Bose–Hubbard model on the hexagonal diamond lattice at fixed chemical potential: moment bootstrap

Each site of the infinite hexagonal diamond lattice (puckered honeycomb layers, joined by axial bonds) holds any number of bosons, n = b†b. A site has 3 layer bonds and 1 axial bond.
H = −Σ_layer (b_i†b_j + h.c.) − Σ_axial (b_i†b_j + h.c.) + 3 Σ n_i(n_i − 1) + ½ Σ n_i.
Bound e, the lowest energy per site over all particle numbers.

Bounds and proved ranges are rounded outwards (lower ends down, upper ends up). Gaps come from the rounded bounds.

For a first lower bound, dropping (b_i − b_j)†(b_i − b_j) ≥ 0 from every bond leaves 3n(n − 1) − (7/2)n on each site. For n = 0, 1, 2, … this convex function starts 0, −7/2, −1, 15/2, so e ≥ −7/2.

Trial states give the upper bounds −1.546 from a mean-field product with ⟨n⟩ = 0.83 and |⟨b⟩| = 0.85; −1.569 from a product of clusters of 4 sites.

The bootstrap works with the moments of a large periodic lattice's ground state, which stays a ground state when averaged over the space group, complex conjugation and the global phase. Let 1 be a neighbour of site 0 across a layer bond and 2 be a neighbour across an axial bond, and average over the choices. Then
e = ½⟨n⟩ + 3⟨b†²b²⟩ − 3⟨b₀†b₁⟩ − ⟨b₀†b₂⟩.
Minimizing this under constraints that the ground state obeys gives a lower bound. For any operators O, the matrix ⟨O†O′⟩ is positive (positivity), and ⟨[H, O]⟩ = 0 (stationarity). As no O can lower the energy, the matrix G(O, O′) = ½⟨O†[H, O′] + O′†[H, O]⟩ is positive too (stability). For example,
G(b, b) = −½⟨n⟩ − 6⟨b†²b²⟩ + 3⟨b₀†b₁⟩ + ⟨b₀†b₂⟩
G(b†, b†) = 1/2 + (25/2)⟨n⟩ + 6⟨b†²b²⟩ − 3⟨b₀†b₁⟩ − ⟨b₀†b₂⟩
G(n, n) = 3⟨b₀†b₁⟩ + ⟨b₀†b₂⟩
G(b², b²) = −7⟨b†²b²⟩ − 12⟨b†³b³⟩ + 6⟨b₀†²b₀b₁⟩ + 2⟨b₀†²b₀b₂⟩
G(b†b², b†b²) = −(13/2)⟨b†²b²⟩ − (37/2)⟨b†³b³⟩ − 6⟨b†⁴b⁴⟩ + 6⟨b₀†²b₀b₁⟩ + 2⟨b₀†²b₀b₂⟩ + 3⟨b₀†³b₀²b₁⟩ + ⟨b₀†³b₀²b₂⟩
G(b†², b†²) = 14 + 100⟨n⟩ + 79⟨b†²b²⟩ + 12⟨b†³b³⟩ − 12⟨b₀†b₁⟩ − 4⟨b₀†b₂⟩ − 6⟨b₀†²b₀b₁⟩ − 2⟨b₀†²b₀b₂⟩
G(b, b†b²) = −(13/2)⟨b†²b²⟩ − 6⟨b†³b³⟩ + 3⟨b₀†²b₀b₁⟩ + ⟨b₀†²b₀b₂⟩

The first rung is positivity for the operators 1, b₀², b₀³, and b, b† and n on site 0 and its 4 neighbours. Later rungs add stationarity and stability, which grow with the moments in use, and these groups of operators with their adjoints (not counting any that the first rung has):
hops (8 operators): b_i†b_j, n_j on bonds at site 0
far (24 operators): b within two steps
two-step (36 operators): b_i†b_k for two-step paths that contain site 0
cubics (42 operators): b_i, n_i b_i, n_i b_j, b_i†b_j² on the hops' bonds
pairs (17 operators): b_i², b_i b_j there
quartics (25 operators): b_i†²b_i², b_i†²b_i b_j, n_i n_j there
integers: ⟨O†(n₀ − m)(n₀ − m − 1)O′⟩ is positive, for m = 0…3 and O of degree 2 or less
Each dual certificate is checked in interval arithmetic. Its residual is controlled by a priori bounds ⟨b†ᵏbᵏ⟩ ≤ 1.6, 1.1, 1.2, 1.3, … for k = 1, 2, …, which follow from G(bᵏ, bᵏ) ≥ 0.

Each row keeps the earlier constraints. Where there was a choice, the first column shows the gap that each candidate would leave, and the best was taken. Gaps to −1.569 are relative to the size of the best trial state's hopping energy, which is 2.91.
gap if added | added | moments | largest matrix | e ≥ | gap | seconds (other candidates excluded)
– | first rung | 11 | 6 | −3.521 | 67% | 0.01
– | stationarity and stability | 22 | 6 | −3.521 | 67% | 0.03
hops 16%, far 67%, two-step 35%, cubics 14%, pairs 67%, quartics 62%, integers 66% | cubics | 80 | 26 | −1.973 | 14% | 0.04
hops 10%, far 12%, two-step 11%, pairs 12%, quartics 11%, integers 11% | hops | 116 | 26 | −1.866 | 10% | 0.06
far 9.8%, two-step 8.1%, pairs 9.7%, quartics 8.6%, integers 9.5% | two-step | 196 | 50 | −1.805 | 8.1% | 0.1
far 6.8%, pairs 7.3%, quartics 5.9%, integers 6.5% | quartics | 551 | 75 | −1.740 | 5.9% | 0.7
far 4.6%, pairs 5.7%, integers 5.7% | far | 740 | 75 | −1.704 | 4.6% | 1
pairs 4.4%, integers 4.4% | pairs | 740 | 75 | −1.697 | 4.4% | 1
– | integers | 754 | 75 | −1.697 | 4.4% | 1
The last rung has 89 stationarity equations. Its gap is 9.6% without stability, 6.3% without two-step, 5.8% without cubics, 5.7% without far, 5.4%* without quartics, 5.3% without hops, 4.5% without stationarity and still 4.4% without integers or without pairs. An asterisk means that the solver stalled short of the optimum, and the entry is the best that was certified with those constraints or some of them.

Some optimal moments of the first and last rungs follow. They are uncertified, and quantities at an optimum use their unrounded values. Extremizing a moment on the last rung, with the energy held below the best trial state's, proves a range for it. A dash marks a first-rung moment that isn't in e.
moment | first rung | last rung | proved range
⟨n⟩ | 1.08 | 0.86 | 0.74 to 0.95
⟨b†²b²⟩ | 0.09 | 0.30 | 0.19 to 0.37
⟨b₀†b₁⟩ | 1.08 | 0.76 | 0.62 to 0.81
⟨b₀†b₂⟩ | 1.08 | 0.76 | 0.55 to 0.83
⟨n₀n₁⟩ | – | 0.68 | 0.47 to 0.83
⟨b†³b³⟩ | – | 0.047 | 0.016 to 0.071
At the last optimum, G(b, b†b²)² ≤ G(b, b) G(b†b², b†b²) reads 0.563² ≤ 0.787 × 0.902. The density is strictly between 0 and 1, which excludes a Mott insulator of integer filling. In all, −1.697 ≤ e ≤ −1.569. Fitted to the last rung's moments, the operator A ≈ b₀ + 0.85n₀b₀ − 0.34 Σ_layer b_j − 0.34 Σ_axial b_j + 0.011n₀ Σ_layer b_j + 0.011n₀ Σ_axial b_j − 0.054 Σ_layer n_j b_j − 0.054 Σ_axial n_j b_j has ⟨A†A⟩ = 0.00097 before rounding, against 0.86 for its first term alone, so its square is a nearly tight constraint.

With stationarity, stability, cubics, hops and two-step added, at other chemical potentials:
coefficient of Σ n | e ≥ | trial state's e | ⟨n⟩
7/2 | −0.076 | −0.037 | 0.07 to 0.31
2 | −0.70 | −0.54 | 0.32 to 0.72
−1 | −3.32 | −3.02 | 0.81 to 1.30
−5/2 | −5.22 | −4.88 | 1.07 to 1.57